Testing a 2-RDM bound against second-order perturbation theory: 10 electrons in 8 orbitals of methyl nitrite with its O2–N–O4 angle at 100°

Methyl nitrite (CH₃NO₂, SMILES CON=O, with its heavy atoms numbered from the left), with its O2–N–O4 angle set to 100°. Bond lengths in Å: N–O4 1.20; C–H5, C–H7 1.09. We keep 10 electrons in 8 localized RHF/6-31G orbitals, and freeze the other 22. Filled in the mean field: 1 = sp(N), 2 = sp(O2), 3 = σ(C–H5), 4 = σ(C–H7), 5 = π(N–O4). Empty: 6 = π*(N–O4), 7 = σ*(C–H5), 8 = σ*(C–H7).

H = Σ h_pq E_pq + ½ Σ (pq|rs)(E_pq E_rs − δ_qr E_ps), where E_pq = a_p†a_q + b_p†b_q, and a and b annihilate up and down electrons. Our bounds are for this finite model, defined by these rounded integrals, with h_pq = h_qp, (pq|rs) = (qp|rs) = (rs|pq) and all others zero. Repulsion integrals under 10 were replaced by their mean field. All energies are in millihartree.
h11 = −3757, h22 = −3871, h33 = −3546, h44 = −3546, h55 = −3474, h66 = −3395, h77 = −2651, h88 = −2651, h12 = −42, h13 = −2, h14 = −2, h23 = 24, h24 = 24, h27 = −2, h28 = −2, h34 = −157, h35 = 10, h36 = 28, h37 = −275, h38 = −57, h45 = −10, h46 = −28, h47 = −57, h48 = −275, h56 = −244, h57 = −13, h58 = 13, h67 = 7, h68 = −7, h78 = 15
(11|11) = 814, (11|22) = 306, (11|33) = 184, (11|44) = 184, (11|55) = 437, (11|66) = 555, (11|77) = 181, (11|88) = 181, (22|22) = 918, (22|33) = 257, (22|44) = 257, (22|55) = 260, (22|66) = 335, (22|77) = 262, (22|88) = 262, (33|33) = 693, (33|44) = 414, (33|55) = 226, (33|66) = 225, (33|77) = 635, (33|88) = 414, (44|44) = 693, (44|55) = 226, (44|66) = 225, (44|77) = 414, (44|88) = 635, (55|55) = 586, (55|66) = 541, (55|77) = 220, (55|88) = 220, (66|66) = 584, (66|77) = 220, (66|88) = 220, (77|77) = 632, (77|88) = 413, (88|88) = 632
(15|15) = 31, (16|16) = 68, (26|26) = 10, (34|34) = 19, (37|37) = 158, (38|38) = 20, (47|47) = 20, (48|48) = 158, (56|56) = 173, (78|78) = 19
(11|35) = −15, (11|36) = −24, (11|37) = 10, (11|45) = 15, (11|46) = 24, (11|48) = 10, (11|56) = 158, (22|27) = 29, (22|28) = 29, (22|37) = 39, (22|48) = 39, (22|56) = 50, (22|67) = 16, (22|68) = −16, (22|78) = −14, (33|27) = −13, (33|34) = 23, (33|35) = 10, (33|36) = 28, (33|46) = −11, (33|47) = 28, (33|48) = 97, (33|56) = −14, (44|28) = −13, (44|34) = 23, (44|36) = 11, (44|37) = 97, (44|38) = 28, (44|45) = −10, (44|46) = −28, (44|56) = −14, (55|36) = −15, (55|46) = 15, (55|56) = −71, (55|57) = 13, (55|58) = −13, (55|67) = −10, (55|68) = 10, (66|35) = −10, (66|36) = −20, (66|37) = 12, (66|45) = 10, (66|46) = 20, (66|48) = 12, (66|56) = 36, (77|27) = −12, (77|34) = 15, (77|36) = 25, (77|37) = −17, (77|46) = −12, (77|47) = 21, (77|48) = 98, (77|56) = −12, (88|28) = −12, (88|34) = 15, (88|36) = 12, (88|37) = 98, (88|38) = 21, (88|46) = −25, (88|48) = −17, (88|56) = −12
(15|16) = 45, (34|38) = 17, (34|47) = 17, (34|78) = 15, (37|48) = 42, (37|67) = 11, (38|47) = 15, (38|78) = 17, (47|78) = 17, (48|68) = −11

To see why a bound on the energy E of the lowest singlet is loose, we weaken the correlation. Let F = Σ ε_p n_p, where ε is the diagonal of the Fock matrix, and replace H by F + λ(H − F). Does the bound get the energy right to second order in λ, and which conditions make it do so? The variational 2-RDM (two-electron reduced density matrix) lower bound, or bootstrap, is a semidefinite program. Its unknowns are the one- and two-body moments (expectation values), and it minimizes ⟨H⟩ under conditions that the true state meets. The moments that it finds, the minimizer, need not be those of any state. They can be taken real, and averaged over spin rotations. We start with the sum rules ⟨N⟩ = 10, ⟨E_pq N⟩ = 10⟨E_pq⟩ and ⟨S²⟩ = 0, and with ⟨O†O⟩ ≥ 0 for every O that removes two electrons (the P condition), adds two (Q) or moves one (G). At each step we try further conditions, shortlist them by their results, and from that list keep the cheapest that gains at least two thirds as much as the best, as λ → 0 when we aim at weak coupling and otherwise at λ = 1. But if we aim at weak coupling and some get the second order right, we keep the cheapest of those.

For orbital 1, say, α1 = a1†a1, β1 = b1†b1, α1′ = 1 − α1, n1 = E11, m1 = 2 − n1, S1 is its spin, and s1 and d1 project on single and double occupation. A configuration lists the number of electrons in each orbital. The upper bound comes from a trial state, here the lowest singlet eigenvector, at −21851.540. Its main configurations, with their weights rounded down, are 22222000 93.5%, 22220200 4.0%, 22022020 0.77%, 22202002 0.77%, 02222200 0.27%, 22221100 0.22%. Numbers are computed in floating point unless they are called proved. Proved bounds are rounded outwards. Unproved energies and gains can be off by 1 in their last digit, as we round them so that they add up. Working uses the printed numbers, an expectation value given without working uses the unrounded moments, and a 0 may be a small number rounded.

The ε_p = h_pp + Σ_i [2(pp|ii) − (pi|pi)], summed over filled i, are −752, −793, −710, −710, −621, 116, 595 and 595. The mean-field determinant has ⟨H⟩ = −21780.
Second-order perturbation theory lowers the energy by λ² times the sum over excitations of a squared matrix element divided by the rise in F. That is 173²/1474 ≈ 20.30 for 55→66, 158²/2610 ≈ 9.56 for 33→77, 158²/2610 ≈ 9.56 for 44→88, 68²/1736 ≈ 2.66 for 11→66, 4(42² − 42·15 + 15²)/2610 ≈ 2.08 for 34→78, 20²/2610 ≈ 0.15 for 33→88, 20²/2610 ≈ 0.15 for 44→77, 10²/1818 ≈ 0.06 for 22→66 and 0.01 for the rest, which add up to 44.53.

At λ = 1, ½ and ¼, the lowest singlet's energy less the determinant's, divided by λ², is −71.540, −54.773 and −49.106. The gaps that P, Q and G leave, divided by λ², are 1.381, 0.912 and 0.765. Their limit as λ → 0 comes from another semidefinite program, for the first- and second-order changes in the moments, and is 0.652. It isn't zero, so P, Q and G get even the second-order energy wrong.

Step 1. We aim at weak coupling, and look at λ = ¼, with the lowest eigenvector there as the trial state. We show a few of the moments, rounded, in units of 10⁻⁶. We mostly pick ones that differ a lot from the trial state's, or that a test below depends on.
moment | meaning | trial state | minimizer
d8 | σ*(C–H7) doubly occupied | 276 | 297
m1m3 | holes in sp(N) times holes in σ(C–H5) | 0 | 458
m1n8 | holes in sp(N) times electrons in σ*(C–H7) | 0 | 458
n6n7 | electrons in π*(N–O4) times electrons in σ*(C–H5) | 2 | 523
n6n8 | electrons in π*(N–O4) times electrons in σ*(C–H7) | 2 | 523
S3·S8 | spin correlation of σ(C–H5) and σ*(C–H7) | 13 | 23
E73² | a pair from σ(C–H5) to σ*(C–H5) | −33012 | −34137
Against the trial state, the minimizer changes the terms of H that move no electrons by +0.049. Among the others, it saves most on moving a pair from σ(C–H5) to σ*(C–H5) (−0.044), then a pair from σ(C–H7) to σ*(C–H7) (−0.044).
With K = n6 + n7 + n8 electrons excited, ⟨K(K − 1)⟩/⟨K⟩ would be 1 for double excitations alone. It is 1.00 in the trial state and 1.66 in the minimizer, whose excitations come in larger bunches.

To leading order, a double excitation's probability is the square of its amplitude, the moment that moves two electrons from given filled to given empty spin orbitals. So the sum of those squares, divided by half the number of excited electrons, should be at most 1 to that order. It is 0.998 in the trial state and 1.010 in the minimizer, which gets more amplitude than it pays for in excited electrons.

To find the numbered tests, we scan thousands of simple inequalities at the minimizer, and pick a few that it breaks, favouring short ones with a large estimated gain.

(1) W = S4·S8 − S3·S8 vanishes unless σ*(C–H7) has an unpaired electron. If only orbital 4 has one too, W ≥ −¾, and if only 3 has, W ≥ −¼. If both have, W is 0 in the quartet and ±½√3 in the doublets. So, rounding down, W ≥ −⅞ s8.
⟨⅞ s8 + S4·S8 − S3·S8⟩ = ⅞(35) + (−26) − 23 ≈ −18.4, which is impossible. The trial state gives 2.6.

(2) X = α3′ + α8 − α1′ takes integer values, so X(X − 1) ≥ 0.
⟨½X(X − 1)⟩ = ⟨α1′ − α1′α3′ − α1′α8 + α3′α8⟩ = 115 − 114 − 115 + 40 = −74, which is impossible. The trial state gives 127.

Erdahl's T1 condition is ⟨O†O + OO†⟩ ≥ 0 for any sum O of products of three annihilators. The three-body terms cancel. T2 is like T1, but for products of a creator followed by two annihilators. T2′ extends T2 by letting each of its two squares add its own single annihilators, on any of the same orbitals, to O. Braces limit O to some orbitals. Three sets in braces give the orbitals for each of O's three factors. Doublet or quartet limits O to that spin. We can ask that a few orbitals have a positive reduced density matrix, with only the electron numbers and spins that the other orbitals can complete. Its higher moments are new unknowns, shared with any other condition on those orbitals.
A condition's cost is its number of Lagrange multipliers: one for an equation or inequality, and r(r + 1)/2 for each spin block with r rows, which makes 6304 for P, Q and G.
Several candidates are chosen in advance, with each factor on all the filled or all the empty orbitals. They include two blocks of T2′ that we already expect, together, to get the second order right. To search for good orbitals for another condition, we estimate the gains of many choices at the λ that we look at, solve with up to three of the most promising, and list the best at that λ. Other candidates may just take the orbitals of a numbered test. In all we solve with 16 conditions, and list 13.
condition | cost | gap/λ² at 1 | at ½ | at ¼ | as λ → 0
density matrix of {3,4,8} | 105 | 1.085 | 0.446 | 0.302 | 0.230
(2) for every choice of orbitals | 168 | 1.369 | 0.907 | 0.762 | 0.652
density matrix of {3,4,7,8} | 902 | 0.313 | 0.058 | 0.017 | 0.000
T1 on {1,2,3,4,5}{6,7,8}{6,7,8} | 1155 | 0.877 | 0.462 | 0.383 | 0.340
T2 on {1,2,3,4,5}†{6,7,8}{6,7,8} | 1155 | 1.381 | 0.912 | 0.765 | 0.652
quartet T2 on {1,3,4,7,8} | 1275 | 0.481 | 0.067 | 0.019 | 0.001
quartet T1 | 1596 | 1.322 | 0.899 | 0.760 | 0.652
T2′ on {1,2,3,4,5}†{6,7,8}{6,7,8} | 2011 | 1.128 | 0.478 | 0.316 | 0.248
T2 on {3,4,7,8} | 2380 | 0.359 | 0.063 | 0.018 | 0.000
T2′ on {3,4,7,8}†{4,8}{3,4,5,7,8} | 3181 | 0.397 | 0.066 | 0.019 | 0.000
T2′ on {6,7,8}†{1,2,3,4,5}{1,2,3,4,5} | 4651 | 1.009 | 0.352 | 0.153 | 0.035
T2 on {6,7,8}†{1,2,3,4,5}{6,7,8} | 5130 | 0.708 | 0.199 | 0.095 | 0.050
T2′ on {1,2,3,4,5}†{6,7,8}{6,7,8} plus T2′ on {6,7,8}†{1,2,3,4,5}{1,2,3,4,5} | 6662 | 0.860 | 0.259 | 0.104 | 0.000
The cheapest that gets the second order right, to these digits, is the density matrix of {3,4,7,8}. We keep the density matrix of {3,4,7,8}.

Step 2. We aim at full strength, and look at λ = 1. The unit is now 10⁻⁴.
moment | meaning | trial state | minimizer
m1m3 | holes in sp(N) times holes in σ(C–H5) | 1 | 111
m1m4 | holes in sp(N) times holes in σ(C–H7) | 1 | 111
n6n7 | electrons in π*(N–O4) times electrons in σ*(C–H5) | 17 | 151
n6n8 | electrons in π*(N–O4) times electrons in σ*(C–H7) | 17 | 151
E61² | a pair from sp(N) to π*(N–O4) | −1026 | −1047
Against the trial state, the minimizer changes the terms of H that move no electrons by +0.78. Among the others, it saves most on moving a pair from sp(N) to π*(N–O4) (−0.14), then a pair from π(N–O4) to π*(N–O4) (−0.14), then two electrons from σ(C–H5) and σ(C–H7) to σ*(C–H5) and σ*(C–H7) (−0.13).
⟨K(K − 1)⟩/⟨K⟩ is 1.45, against 1.04 in the trial state.

(3) X = α3′ + α4′ − α1′ takes integer values, so X(X − 1) ≥ 0.
⟨½X(X − 1)⟩ = ⟨α1′ − α1′α3′ − α1′α4′ + α3′α4′⟩ = 29 − 28 − 28 + 1 = −26, which is impossible. The trial state gives 28.7.

condition | cost | gap/λ² at 1 | at ½ | at ¼ | as λ → 0
density matrix of {1,3,4} | 105 | 0.298 | 0.052 | 0.014 | 0.000
density matrices of {1,3,4,7} and {1,3,7,8} | 1804 | 0.281 | 0.044 | 0.011 | 0.000
T1 on {1,2,3,4,5}{1,2,3,4,5}{6,7,8} | 3315 | 0.300 | 0.055 | 0.017 | 0.000
T2 on {6,7,8}†{1,2,3,4,5}{6,7,8} | 5130 | 0.300 | 0.057 | 0.017 | 0.000
T1 on {1,6,7,8}{3,4,5,6,7}{3,4,5,6,7,8} | 5348 | 0.183 | 0.032 | 0.010 | 0.000
quartet T2 on {3,4,6,7,8}†{1,4,5,6,7,8}{3,4,5,6,7,8} | 5565 | 0.172 | 0.034 | 0.010 | 0.000
T2 on {1,2,3,4,5}†{1,2,3,4,5}{6,7,8} | 14175 | 0.286 | 0.046 | 0.012 | 0.000
We keep T1 on {1,6,7,8}{3,4,5,6,7}{3,4,5,6,7,8}.

Step 3. We aim at full strength, and look at λ = 1. The unit is now 10⁻⁵.
moment | meaning | trial state | minimizer
m4n6 | holes in σ(C–H7) times electrons in π*(N–O4) | 185 | 1019
n6n7 | electrons in π*(N–O4) times electrons in σ*(C–H5) | 174 | 996
n6n8 | electrons in π*(N–O4) times electrons in σ*(C–H7) | 174 | 1015
E65² | a pair from π(N–O4) to π*(N–O4) | −39797 | −39848
E73E84 | electrons from σ(C–H5) to σ*(C–H5) and from σ(C–H7) to σ*(C–H7) | −5707 | −5867
Against the trial state, the minimizer changes the terms of H that move no electrons by +0.465. Among the others, it saves most on moving two electrons from σ(C–H5) and σ(C–H7) to σ*(C–H5) and σ*(C–H7) (−0.127), then a pair from π(N–O4) to π*(N–O4) (−0.088), then a pair from sp(N) to π*(N–O4) (−0.075).
⟨K(K − 1)⟩/⟨K⟩ is 1.30, against 1.04 in the trial state.

Three-positivity is ⟨O†O⟩ ≥ 0 for every O with terms of degree one and three, with the three-body moments as new unknowns.
We solve with 8 conditions, and list 6.
condition | cost | gap/λ² at 1 | at ½ | at ¼ | as λ → 0
density matrix of {1,3,6,8} | 902 | 0.149 | 0.023 | 0.006 | 0.000
T1 on {1,2,3,4,5}{6,7,8}{6,7,8} | 1155 | 0.183 | 0.032 | 0.010 | 0.000
T2 on {6,7,8}†{1,2,3,4,5}{6,7,8} | 5130 | 0.183 | 0.032 | 0.010 | 0.000
three-positivity on {1,3,6,8} | 5732 | 0.149 | 0.023 | 0.006 | 0.000
T2 on {1,3,4,7,8}†{3,4,7,8}{1,3,4,7,8} | 8535 | 0.158 | 0.024 | 0.007 | 0.000
T2 on {1,2,3,4,5}†{1,2,3,4,5}{6,7,8} | 14175 | 0.180 | 0.029 | 0.009 | 0.000
We keep the density matrix of {1,3,6,8}.

At λ = 1 the gap is now 0.149, and the error in the second-order energy has gone from 0.652 to 0.000. Leaving out each addition in turn would lose 0.047, 0.099 and 0.034 at λ = 1. For comparison, P, Q and G would leave 0.183 with all of T1 at a cost of 15792, or 0.010 with all of T2′ at a cost of 164856.

For the conditions that we kept, the Lagrange multipliers write H as a constant plus terms with nonnegative expectation values (a sum-of-squares certificate, too long to print). Rounding them and the trial state, checking in exact arithmetic and rounding the result outwards proves −21851.690 ≤ E ≤ −21851.540.
Evaluating the certificate in the trial state shows where the remaining gap is, rounded so as to add up: 0.005 in P, 0.023 in Q, 0.098 in G, 0.007 in the density matrix of {3,4,7,8}, 0.014 in T1 on {1,6,7,8}{3,4,5,6,7}{3,4,5,6,7,8} and 0.002 in the density matrix of {1,3,6,8}.